A strict-correlation bound on the ground state of three electrons hopping on 8 sites of a triangular lattice

A finite lattice model has three spin-polarized electrons, at most one per site. Along two unit vectors at 60°, the sites are A (3,0), B (1,1), C (2,1), D (0,2), E (1,2), F (2,2), G (1,3), H (2,3):

      A
   B C
  D E F
     G H

The gate-screened pair energy 120(1/r − 1/√(r² + 4)) is rounded to w = 66, 24, 18, 9 at squared distances r² = 1, 3, 4, 7. A neutralizing background, −(3/8)Σ_j w_ij, gives the rounded site energies v = A −60, B −102, C −124, D −81, E −140, F −124, G −102, H −75. With n_i counting the particles on site i, the Hamiltonian is Ĥ = T + Σ v_i n_i + W, where W is the total repulsion and T hops with amplitude −t = −3 along the bonds AC, BC, BD, BE, CE, CF, DE, EF, EG, FG, FH, GH. E₀ is its lowest eigenvalue.

Bounds are rounded outwards (lower ones down, upper ones up). Gaps come from the printed numbers.

The pair energies are
   B  C  D  E  F  G  H
A 24 66  9 18 24  9  9
B    66 66 66 24 18  9
C       24 66 66 24 18
D          66 18 24  9
E             66 66 24
F                66 66
G                   66

Upper bounds. Without hopping, the best configuration (list of occupied sites) is CDG, with repulsion 24 + 24 + 24 = 72 and site energy −307, so E₀ ≤ −235. A trial vector from diagonalizing 56 states gives E₀ ≤ −239.75, with ⟨n⟩ = A 0.02, B 0.05, C 0.97, D 0.85, E 0.12, F 0.07, G 0.66, H 0.28 (rounding makes them total 3.02). Gaps are relative to the 4.75 that hopping gains.

Lower bounds. For any potential u, Ĥ = (T + Σ (v_i + u_i) n_i) + (W − Σ u_i n_i). The first part describes free fermions, and is at least the sum of its lowest filled levels, which are rounded down here. The second is classical, and is at least its minimum over the 56 configurations.
1. Take u = 0. The filled levels sum to −142.05 − 126.02 − 121.67 = −389.74. The classical minimum is 27, at ADH. So E₀ ≥ −362.74 (gap 2589%).
2. Take u = −v, which leaves bare hopping. The filled levels sum to −10.33 − 4.86 − 2.39 = −17.58. The classical minimum is 72 − 307 = −235, at CDG. So E₀ ≥ −252.58 (gap 270%).
3. Take the mean field of the trial occupations, Σ_{j≠i} w_ij ⟨n_j⟩, rounded and shifted: u = (31, 91, 4, 0, 125, 97, 22, 23). The filled levels sum to −120.38 − 81.31 − 80.64 = −282.33. The classical minimum is 156 − 313 = −157, at BEF. So E₀ ≥ −439.33 (gap 4202%).
4. Maximize over u, which is Kohn–Sham theory with the strictly correlated functional, and round: u = (0, 46.5, 57, 20, 80, 66.5, 36, 12). The filled levels sum to −72.61 − 68.42 − 63.97 = −205.00. The classical minimum is 72 − 113 = −41, at ABF (tied with AEH, BFG, CDG and CEH). So E₀ ≥ −246.00 (gap 132%).

Before u is rounded, mixtures of the free ground states and of the classical minima share one density, A 0.12, B 0.14, C 0.80, D 0.52, E 0.34, F 0.14, G 0.60, H 0.34 (uncertified). The determinant of the filled levels is itself a trial state, with energy at most −229.4, which is worse than not hopping at all. The gap of 6.25 has two sources: the trial vector lies 3.66 above step 4's sum of levels and 2.59 above its classical minimum. Eight of the vector's likeliest configurations are
configuration | repulsion W | Σu | W − Σu above its minimum | probability
CDG | 24 + 24 + 24 = 72 | 113 | 0 | 0.597
CDH | 24 + 18 + 9 = 51 | 89 | 3 | 0.175
CEH | 66 + 18 + 24 = 108 | 149 | 0 | 0.082
CDF | 24 + 66 + 18 = 108 | 143.5 | 5.5 | 0.051
BCG | 66 + 18 + 24 = 108 | 139.5 | 9.5 | 0.029
CEG | 66 + 24 + 66 = 156 | 173 | 24 | 0.018
BCH | 66 + 9 + 18 = 93 | 115.5 | 18.5 | 0.0074
AEH | 18 + 9 + 24 = 51 | 92 | 0 | 0.0063

Changing the hopping, with u optimized anew and each gap relative to that hopping's gain:
t | E₀ ≥, with u = 0 | E₀ ≥, best u | E₀ ≤ | gap
1 | −361.2 | −236.969 | −235.492 | 300%
3 | −362.8 | −246.00 | −239.75 | 132%
5 | −365.8 | −256.63 | −247.18 | 78%
15 | −397.9 | −313.77 | −298.67 | 24%
50 | −579.5 | −517.96 | −500.18 | 6.7%
100 | −865.8 | −810.40 | −791.98 | 3.3%